Casimir bounds for Fe₇ as a sulfide-bridged trigonal prism with one end capped

Site 1 is Fe²⁺ (s = 2); sites 2…7 are Fe³⁺ (s = 5/2). H = Σ J Sᵢ·Sⱼ over 12 bonds (model values, cm⁻¹):
J = 300 on 2–3, 2–4, 3–4, 5–6, 5–7, 6–7
J = 200 on 2–5, 3–6, 4–7
J = 150 on 1–2, 1–3, 1–4
Bound E₀, the lowest of its 233,280 energies, by splitting H into solvable pieces.

Bounds are rounded outwards (lower ones down, upper ones up). Gaps, the slack and its shares come from the printed numbers.

If H is a sum of pieces, E₀ is at least the sum of their lowest eigenvalues. S(A) sums the spins on the sites A, so S(A)² = Σ s(s+1) + 2Σ Sᵢ·Sⱼ. Two such spins of sizes a and b, coupled to c (written a ⊗ b → c), have S(A)·S(B) = [c(c+1) − a(a+1) − b(b+1)]/2. Images are under the 6 symmetries generated by (3 4)(6 7) and (2 3)(5 6).

Minimizing each bond, E₀ ≥ −3×150×2×(5/2 + 1) − 6×300×(5/2)×(5/2 + 1) − 3×200×(5/2)×(5/2 + 1) = −24150. That would need S₂·S(1,3,4,5) = −7 − 3×8.75 = −33.25, below its minimum −26.25.

A star is a site with some of its neighbours. A linear program shares the couplings among stars:
  50 S₂·S(1,3,4,5) ≥ −50×(5/2)×(19/2 + 1) = −1312.5; likewise S₃·S(1,2,4,6) and S₄·S(1,2,3,7)
  100 S₂·S(1,3,4) ≥ −100×(5/2)×(7 + 1) = −2000; likewise S₃·S(1,2,4) and S₄·S(1,2,3)
  150 S₅·S(2,6,7) ≥ −150×(5/2)×(15/2 + 1) = −3187.5; likewise S₆·S(3,5,7) and S₇·S(4,5,6)
Pairs in several pieces get their full J: 100 + 50 = 150 on 1–2; 2×100 + 2×50 = 300 on 2–3; 150 + 50 = 200 on 2–5; 2×150 = 300 on 5–6 (and pairs equivalent by symmetry). So E₀ ≥ −3×1312.5 − 3×2000 − 3×3187.5 = −19500. No weights do better: ⟨Sᵢ·Sⱼ⟩ = −5 on 1–2, 1–3, 1–4; −7.5 on 2–3, 2–4, 3–4, 5–6, 5–7, 6–7; −6.25 on 2–5, 3–6, 4–7 obeys all such inequalities at this energy. But it makes S(1,2,3,4)² = 32.25 + 2×(−3×5 − 3×7.5) = −42.75, below its minimum 0.75.

Adding triangles and tetrahedra:
  75 S(1,2,3,4)² ≥ 75×(1/2)×(3/2) = 56.25
  75 S(2,3,4)² ≥ 75×(1/2)×(3/2) = 56.25
  150 S(5,6,7)² ≥ 150×(1/2)×(3/2) = 112.5
  200 S₂·S₅ ≥ −200×(5/2)×(5/2 + 1) = −1750; likewise S₃·S₆ and S₄·S₇
Pairs in several pieces get their full J: 2×150 = 300 on 2–3 (and pairs equivalent by symmetry). Subtract the squares' s(s+1) terms, 75×6 + 900×8.75 = 8325. So E₀ ≥ 56.25 + 56.25 + 112.5 − 3×1750 − 8325 = −13350. Bicliques such as S(1,2)·S(3,4) gain nothing.

S(A)², S(B)² and S(A)·S(B) commute, so mixed pieces are solvable too, bonded or not:
  22 S₁·S(2…7) + 64 S(2…7)² is least at 2 ⊗ 0 → 2: 22×0 + 64×0 = 0
  72 S₂·S(1,3,4,5) + 14 S(1,3,4,5)² is least at 5/2 ⊗ 11/2 → 3: 72×(−16.25) + 14×35.75 = −669.5 [3 images]
  −50 S₁·S(5,6,7) + 21 S(5,6,7)² is least at 2 ⊗ 3/2 → 7/2: −50×3 + 21×3.75 = −71.25
  −156 S₂·S(6,7) + 65 S(6,7)² is least at 5/2 ⊗ 3 → 11/2: −156×7.5 + 65×12 = −390 [3 images]
Pairs in several pieces get their full J: 72 + 2×28 + 22 = 150 on 1–2; 28 + 22 − 50 = 0 on 1–5; 128 + 2×72 + 28 = 300 on 2–3; 128 + 72 = 200 on 2–5; 128 + 28 − 156 = 0 on 2–6; 130 + 128 + 42 = 300 on 5–6 (and pairs equivalent by symmetry). Subtract the squares' s(s+1) terms, 42×6 + 963×8.75 = 8678.25. So E₀ ≥ −3×669.5 − 71.25 − 3×390 − 8678.25 = −11928.

Any state's mean energy bounds E₀ from above. A collinear state with 3, 4, 5 down frustrates 1–2, 3–4, 6–7 and gives −4×1875 − 3×1250 − 2×750 + 750 + 2×1875 = −8250. In a coupled state Sᵢ acts as gᵢS(A) (projection theorem), with g = 1 at first. Joining A to B adds the energy K times the product S(A)·S(B), where K = Σ J gᵢgⱼ over the bonds between them:
  Align S(1,7) to 9/2: g = 4/9 for s = 2 and 5/9 for s = 5/2.
  Align S(3,5) to 5: g = 1/2.
  S(1,7) with S₄, 9/2 ⊗ 5/2 → 2: product (6 − 24.75 − 8.75)/2 = −13.75, K = 150×(4/9) + 200×(5/9) = 1600/9, energy −22000/9; g scales by (24.75 − 13.75)/6 = 11/6 and −5/6.
  S₂ with S(3,5), 5/2 ⊗ 5 → 5/2: product (8.75 − 8.75 − 30)/2 = −15, K = 300×(1/2) + 200×(1/2) = 250, energy −3750; g scales by (8.75 − 15)/8.75 = −5/7 and 12/7.
  S(2,3,5) with S₆, 5/2 ⊗ 5/2 → 1: product (2 − 8.75 − 8.75)/2 = −7.75, K = 200×(6/7) + 300×(6/7) = 3000/7, energy −23250/7; g scales by 1/2 and 1/2.
  S(1,4,7) with S(2,3,5,6), 2 ⊗ 1 → 1: product (2 − 6 − 2)/2 = −3, K = 150×(−5/14)×(22/27) + 150×(3/7)×(22/27) + 300×(−5/6)×(−5/14) + 300×(−5/6)×(3/7) + 300×(3/7)×(55/54) + 300×(1/2)×(55/54) = 17300/63, energy −17300/21.
So E₀ ≤ −22000/9 − 3750 − 23250/7 − 17300/21 < −10339, with S = 1.

method | certified E₀ | relative gap to −11416
12 bonds | ≥ −24150 | 112%
+ 49 stars | ≥ −19500 | 71%
+ 6 triangles and tetrahedra | ≥ −13350 | 17%
+ 6 bicliques | ≥ −13350 | 17%
8 pieces as above | ≥ −11928 | 4.5%
best mixed pieces found (<0.1 s) | ≥ −11925 | 4.5%
SDP, ⟨O†O⟩ ≥ 0 for O linear in the spins (6 moments, <0.1 s) | ≥ −13316 | 17%
SDP, O quadratic (56 moments, <0.1 s) | ≥ −11714 | 2.6%
collinear | ≤ −8250 | 28%
coupled | ≤ −10339 | 9.4%
matrix-product state (80 multiplets kept, S = 2, 2 s) | ≤ −11416 | 0

Uncertified ⟨Sᵢ·Sⱼ⟩, averaged over images, in the matrix-product state (coupled state in brackets): −0.49 (−2.10) on 1–2, −3.80 (−2.44) on 2–3, −7.27 (−7.26) on 2–5, −3.80 (−3.16) on 5–6. The last split's slack, −11416 + 11928 = 512, divides among its pieces by how far their means in that state (from unrounded correlations) exceed their minima:
piece | mean | minimum | share with images
−156 S₂·S(6,7) + 65 S(6,7)² | −314 | −390 | 45%
72 S₂·S(1,3,4,5) + 14 S(1,3,4,5)² | −603 | −669.5 | 39%
−50 S₁·S(5,6,7) + 21 S(5,6,7)² | 4 | −71.25 | 15%
22 S₁·S(2…7) + 64 S(2…7)² | 9.0 | 0 | 2%
Rounding makes the shares total 101%.